Zero-energy scattering off a soft barrier

(a) In three dimensions H = −∇² + V (ħ²/2m = 1), with V = 12 + 12r for r < 1 and V = 0 beyond. The regular zero-energy solution with ℓ = 1 has the radial part r(1 − a/r³) outside. Enclose a.
(b) As in (a), with V = 12 + 12r² in place of 12 + 12r.
(c) As in (a), with V = 12 + 12r³ in place of 12 + 12r.

Bounds are rounded outwards (lower ones down, upper ones up). Gaps and percentages come from the rounded numbers as printed.

(a) Write that part as rf. Then f + Kf = 1, where K takes each rⁿ in Vf to ((n + 5)/3 − rⁿ⁺²)/((n + 2)(n + 5)). K is positive for the product (f, g) = (1/3)∫Vfg r⁴dr, and a = (1, (1 + K)⁻¹1). The Born terms are mₖ = (1, Kᵏ1).

m₀ = (1, 1) = 4/5 + 2/3 = 22/15. As K ≥ 0, a ≤ 22/15 < 1.4667.

K1 = 10/3 − 6r²/5 − 2r³/3, so m₁ = (1, K1) = 8/3 + 20/9 − 24/35 − 14/15 − 8/27 = 562/189. Schwinger's a ≥ 2(1, g) − (g, (1 + K)g) with constant g gives a ≥ m₀²/(m₀ + m₁) = (22/15)²/(4196/945) = 2541/5245 > 0.4844.

m₂ = (K1, K1) = 80/9 + 200/27 − 32/7 − 56/9 − 2704/2025 + 152/125 + 368/495 + 4/27 = 4892084/779625. The same step on m₀ − a = (1, K(1 + K)⁻¹1) gives a ≤ m₀ − m₁²/(m₁ + m₂) = 22/15 − (562/189)²/(7210334/779625) < 0.5107.

So 0.4844 ≤ a ≤ 0.5107, a gap of 5.2% of a itself. Numerically (uncertified) a ≈ 0.50350. On the same scale the lower bound misses it by 3.8%, and the upper bounds 1.4667 and 0.5107 by 191% and 1.4%. The partial sums of the Born series Σ(−1)ᵏmₖ are 1.47, −1.51 and 4.77, and it diverges, since its terms have begun to grow.

(b) m₀ = (1, 1) = 4/5 + 4/7 = 48/35. As K ≥ 0, a ≤ 48/35 < 1.3715.

K1 = 3 − 6r²/5 − 3r⁴/7, so m₁ = (1, K1) = 12/5 + 36/35 − 76/105 − 12/77 = 2944/1155. Schwinger's a ≥ 2(1, g) − (g, (1 + K)g) with constant g gives a ≥ m₀²/(m₀ + m₁) = (48/35)²/(4528/1155) = 4752/9905 > 0.4797.

m₂ = (K1, K1) = 36/5 + 36/35 − 648/175 − 72/1925 + 1188/3185 + 12/245 = 24576/5005. The same step on m₀ − a = (1, K(1 + K)⁻¹1) gives a ≤ m₀ − m₁²/(m₁ + m₂) = 48/35 − (2944/1155)²/(3200/429) < 0.5005.

So 0.4797 ≤ a ≤ 0.5005, a gap of 4.2% of a itself. Numerically (uncertified) a ≈ 0.49530. On the same scale the lower bound misses it by 3.1%, and the upper bounds 1.3715 and 0.5005 by 177% and 1.0%. The partial sums of the Born series Σ(−1)ᵏmₖ are 1.37, −1.18 and 3.73, and it diverges, since its terms have begun to grow.

(c) m₀ = (1, 1) = 4/5 + 1/2 = 13/10. As K ≥ 0, a ≤ 13/10 = 1.3.

K1 = 14/5 − 6r²/5 − 3r⁵/10, so m₁ = (1, K1) = 56/25 − 24/35 + 7/5 − 3/5 − 6/65 = 5146/2275. Schwinger's a ≥ 2(1, g) − (g, (1 + K)g) with constant g gives a ≥ m₀²/(m₀ + m₁) = (13/10)²/(16207/4550) = 15379/32414 > 0.4744.

m₂ = (K1, K1) = 784/125 − 96/25 + 98/25 + 16/25 − 84/25 + 18/25 − 168/325 + 27/125 + 1/50 = 13231/3250. The same step on m₀ − a = (1, K(1 + K)⁻¹1) gives a ≤ m₀ − m₁²/(m₁ + m₂) = 13/10 − (5146/2275)²/(144077/22750) < 0.4921.

So 0.4744 ≤ a ≤ 0.4921, a gap of 3.6% of a itself. Numerically (uncertified) a ≈ 0.48795. On the same scale the lower bound misses it by 2.8%, and the upper bounds 1.3000 and 0.4921 by 166% and 0.85%. The partial sums of the Born series Σ(−1)ᵏmₖ are 1.30, −0.962 and 3.11, and it diverges, since its terms have begun to grow.